Electrons at fillings 2/9, 2/5 and 3/5 of a Landau level that is 90% n = 1 and 10% n = 0, with softened Coulomb repulsion

Spin-polarized electrons on the infinite plane are confined to a Landau level that is 90% n = 1 and 10% n = 0, with ν particles per flux quantum. Lengths are in magnetic lengths ℓ, and energies in e²/ℓ. The Coulomb law is softened over a length 1.5. The pair potential is v(r) = 1/√(r² + 2.25), with transform v̂(k) = 2π exp(−1.5k)/k. The level's form factor is F = 1 − (9/20)x, with x = k². We bound ε, the least interaction energy per particle less the uniform mean field, in this projected model.

Bounds are rounded outwards: lower ones and their terms down, and upper ones (the trial states' energies) up. Gaps and percentages come from the printed numbers.

The guiding centres Rⱼ have a structure factor s = ⟨|Σⱼ exp(ik·Rⱼ)|²⟩/N ≥ 0, averaged over angles and without the mean density's peak. Write x = k² and [f] = ∫s f exp(−x/2) dx. A particle has on average aₘ = 2ν − 2(−1)ᵐ + [Lₘ] ≥ 0 partners of relative angular momentum m, with Laguerre's Lₘ(x). The statistics make aₘ = 0 for even m. Pairs of holes can't be negative in number either, so aₘ ≥ 8 − 4/ν for odd m. With U = (1 − (9/20)x)² v̂/(4π), ε = ε₀ + [U]/2, where ε₀ = −½∫U exp(−x/2) dx = −0.20357, rounded down. Since s ≥ 0, any W ≤ U has [W] ≤ [U]. A certificate is a W whose moment the constraints bound from below. Interval arithmetic proves each inequality for all x > 0.

Those are the pair constraints. For three-fermion operators O, ⟨O†O + OO†⟩ ≥ 0 gives matrix conditions on the same unknowns. T2 is for a pair with odd m and a hole with angular momentum j about it, up to some m + j. Its diagonal is aₘ/4 + [ψ] ≥ 1, where ψ = 2(i!/(i + l)!) xˡ Lᵢ⁽ˡ⁾(x)² exp(−x/2), i = min(m, j) and l = |m − j|. T1 is for three particles, up to some total angular momentum, and starts with 3a₁ + a₃ ≥ 16 − 16/(3ν).

ν = 2/9.
W = 0.032L₀ + 0.0192L₁ + 0.0125L₂ + 0.0065L₃ + 0.0025L₄ + 0.0007L₅ = 0.0734 − 0.0772x + 0.054x²/2 − 0.0235x³/6 + 0.006x⁴/24 − 0.0007x⁵/120 ≤ U

x | 0.5 | 1 | 1.7 | 4 | 6 | 10 | 14.3
U | 0.1470 | 0.0337 | 0.0030 | 0.0080 | 0.0150 | 0.0169 | 0.0134
W | 0.0411 | 0.0195 | 0.0030 | 0.0040 | 0.0148 | 0.0014 | 0.0034

So [W] = 0.0412 − 0.1468ν + 0.0192a₁ + 0.0065a₃ + 0.0007a₅, and ε ≥ −0.20357 + 0.00428 = −0.19929.

ν = 2/5. Use T2 for m = 1 and j = 2, with ψ = x(2 − x)² exp(−x/2). The optimum with pair constraints alone violates it, with a₁/4 + [ψ] = 0.705.
W = 0.00136L₀ + 0.0009425L₁ + 0.00035L₂ + 0.00005L₃ + 0.00317ψ = 0.0027025 − 0.0017925x + 0.0005x²/2 − 0.00005x³/6 + 0.00317ψ ≤ U

x | 0.5 | 1 | 2.2 | 4 | 7.4 | 10 | 19.8
U | 0.1470 | 0.0337 | 4×10⁻⁶ | 0.0080 | 0.0169 | 0.0169 | 0.0089
W | 0.0046 | 0.0031 | −0.00003 | 0.0059 | 0.0167 | 0.0151 | 0.0015

So [W] ≥ 0.00257 + 0.00317(a₁/4 + [ψ] − 1) + 0.00005(3a₁ + a₃ − 8/3), and ε ≥ −0.20357 + 0.00128 = −0.20229.

ν = 3/5. Use T2 for m = 1 and j = 2, with ψ = x(2 − x)² exp(−x/2). The optimum with pair constraints alone violates it, with a₁/4 + [ψ] = 0.804.
W = 0.00136L₀ + 0.0009425L₁ + 0.00035L₂ + 0.00005L₃ + 0.00317ψ = 0.0027025 − 0.0017925x + 0.0005x²/2 − 0.00005x³/6 + 0.00317ψ ≤ U

x | 0.5 | 1 | 2.2 | 4 | 7.4 | 10 | 19.8
U | 0.1470 | 0.0337 | 4×10⁻⁶ | 0.0080 | 0.0169 | 0.0169 | 0.0089
W | 0.0046 | 0.0031 | −0.00003 | 0.0059 | 0.0167 | 0.0151 | 0.0015

So [W] ≥ 0.00171 + 0.00317(a₁/4 + [ψ] − 1) + 0.00005(3a₁ + a₃ − 64/9), and ε ≥ −0.20357 + 0.00085 = −0.20272.

Upper bounds come from Hartree–Fock states. Uniform occupation gives νε₀, and each density wave adds its direct energy less its exchange.

State | ν = 2/9 | ν = 2/5 | ν = 3/5
uniform occupation | −0.0452 | −0.0814 | −0.1221
stripes | −0.1667 (period 5.7) | −0.1813 (period 5.2) | −0.1887 (period 5.2)
triangular Wigner crystal | −0.1862 | −0.1876 | −0.1929 (of holes)
triangular crystal of 2-particle bubbles | −0.1670 | −0.1875 | −0.1929 (of holes)
triangular crystal of 3-particle bubbles | – | −0.1802 | −0.1880 (of holes)

Optimized lower bounds follow, first from the pair constraints up to a given m, and last with one group of them left out.

Constraints | ν = 2/9 | ν = 2/5 | ν = 3/5 | Time
s ≥ 0 alone | −0.2036 | −0.2036 | −0.2036 | –
m ≤ 1 | −0.2036 | −0.2036 | −0.2036 | 0.03 s
m ≤ 3 | −0.2012 | −0.2028 | −0.2031 | 0.04 s
m ≤ 5 | −0.1992 | −0.2028 | −0.2031 | 0.07 s
m ≤ 7 | −0.1990 | −0.2028 | −0.2031 | 0.05 s
m ≤ 11 | −0.1989 | −0.2028 | −0.2031 | 0.07 s
m ≤ 15 | −0.1988 | −0.2028 | −0.2030 | 0.1 s
m ≤ 19 | −0.1987 | −0.2028 | −0.2030 | 0.1 s
pairs and T1 to 15 | −0.1987 | −0.2021 | −0.2026 | 0.2 s
pairs and T2 to 4 | −0.1987 | −0.2023 | −0.2027 | 0.2 s
pairs and T2 to 10 | −0.1984 | −0.2011 | −0.2020 | 0.6 s
pairs and T1 to 15 and T2 to 16 | −0.1971 | −0.1999 | −0.2011 | 1.8 s
m ≤ 19 without the statistics' zeros | −0.1989 | −0.2028 | −0.2031 | –
m ≤ 19 without aₘ ≥ 0 | −0.2026 | −0.2028 | −0.2030 | –
m ≤ 19 without hole pairs | – | – | −0.2031 | –

With gaps relative to the best trial state's gain over uniform occupation:
At ν = 2/9, −0.1971 ≤ ε ≤ −0.1862 (7.7%); T1 and T2 close 13% of the gap that pairs leave.
At ν = 2/5, −0.1999 ≤ ε ≤ −0.1876 (12%); T1 and T2 close 19% of the gap that pairs leave.
At ν = 3/5, −0.2011 ≤ ε ≤ −0.1929 (12%); T1 and T2 close 19% of the gap that pairs leave.

The first amplitudes at the relaxations' optima are uncertified, and 0 means under 0.0005.

m | 1 | 3 | 5 | 7
pseudopotential Vₘ | 0.324 | 0.256 | 0.211 | 0.182
ν = 2/9: aₘ with pair constraints | 0 | 0 | 0 | 3.39
with T1 and T2 | 0 | 0 | 1.19 | 0.77
in the best trial state | 0.03 | 0.31 | 1.03 | 1.64
ν = 2/5: aₘ with pair constraints | 0.64 | 0 | 5.15 | 1.72
with T1 and T2 | 0.47 | 1.68 | 2.22 | 1.08
in the best trial state | 0.59 | 2.01 | 2.12 | 1.28
ν = 3/5: aₘ with pair constraints | 1.76 | 1.33 | 4.77 | 2.48
with T1 and T2 | 1.65 | 2.46 | 2.81 | 2.05
in the best trial state | 1.72 | 2.67 | 2.74 | 2.19